Proving the ground-state spin of a seven-site piece of the triangular lattice as a site energy varies

The sites, with one orbital each, lie on a triangular grid:

   1   2
 3       4   5
   6   7

The seven nearest-neighbour bonds are 1–2, 4–5, 6–7, 1–3, 2–4, 3–6 and 4–7. The Hamiltonian is H = −t Σ hᵢⱼ + Σ εᵢnᵢ + U Σ nᵢ↑nᵢ↓, where hᵢⱼ = Σσ (c†ᵢσ cⱼσ + h.c.) hops along a bond. Here t = 1 and U = 8, so energies are in units of t. The site energy εᵢ is −1 on site 5, and 0 elsewhere.

Let H(λ) be this Hamiltonian with the energy of site 5 lowered by λ. E(S) is the finite model's lowest energy with four electrons and total spin S. Which spin is lowest at each point of 0.5 ≤ λ ≤ 4?

Lower bounds are rounded down, intervals where the spin is proved are rounded inwards, and those that contain a crossing outwards. Percentages come from the printed intervals.

Values on a grid prove nothing in between, but each E is a minimum of functions linear in λ, and so is concave. It therefore lies above the chord through any two lower bounds, between their points, and below the straight line ⟨H(λ)⟩ of any one trial state, whose slope is that state's occupation of the shifted sites, with a minus sign. The lower bounds below come from verified Cholesky factorizations (the numbers of multiplets are 196 for S = 0 and 210 for S = 1; 0.3 s in all), and the lines from the lowest state at each point, rounded upwards.

λ | E(0) ≥ | line above E(0) | E(1) ≥ | line above E(1) | other spins ≥
0.5 | −5.9908 | −5.5331 − 0.9153λ | −6.0200 | −5.583 − 0.8738λ | −5.6818
1.2 | −6.6473 | −5.4995 − 0.9564λ | −6.6542 | −5.5357 − 0.932λ | −6.3460
1.5 | −6.9361 | −5.4834 − 0.9683λ | −6.9363 | −5.5141 − 0.948λ | −6.6345
2 | −7.4245 | −5.4554 − 0.9844λ | −7.4158 | −5.4786 − 0.9685λ | −7.1189
3 | −8.4225 | −5.3895 − 1.0109λ | −8.3998 | −5.4053 − 0.9981λ | −8.0963
4 | −9.4475 | −5.2847 − 1.0406λ | −9.4113 | −5.3091 − 1.0255λ | −9.0809

The lines above E(0) from λ = 3 and 4 meet at λ ≈ 3.5286, at a height of −8.9566. The nearest rival chord, under E(1), is at −8.9345 there and clears both ends too, so S = 0 on that whole interval. Between λ = 1.2 and 1.5, the chord under E(0) minus the line −5.5357 − 0.932λ above E(1) goes from 0.0068 to −0.0024, which gives S = 1 from 1.2 up to 1.421. Between λ = 2 and 1.5, the chord under E(1) minus the line −5.4554 − 0.9844λ above E(0) goes from 0.0084 to −0.0043, which gives S = 0 from 2 down to 1.670. The points were chosen one at a time, each near the middle of a long stretch that was still open. Using every interval's chords and the lines from its two ends, they decide this much:

point added | proved | share of the range left open
0.5 and 4 | S = 1 on (0.5, 0.75); S = 0 on (3.51, 4) | 79%
2 | S = 1 on (0.5, 0.85); S = 0 on (1.85, 2.62) and (3.17, 4) | 44%
1.5 | S = 1 on (0.5, 0.9); S = 0 on (1.55, 2.62) and (3.17, 4) | 34%
1.2 | S = 1 on (0.5, 1.5); S = 0 on (1.55, 2.62) and (3.17, 4) | 17%
3 | S = 1 on (0.5, 1.5); S = 0 on (1.55, 4) | 1.4%

The triplet and the singlet cross somewhere in 1.50 ≤ λ ≤ 1.55. At λ = 1.5 their lines' slopes are −0.948 and −0.9683, so raising λ favours the singlet.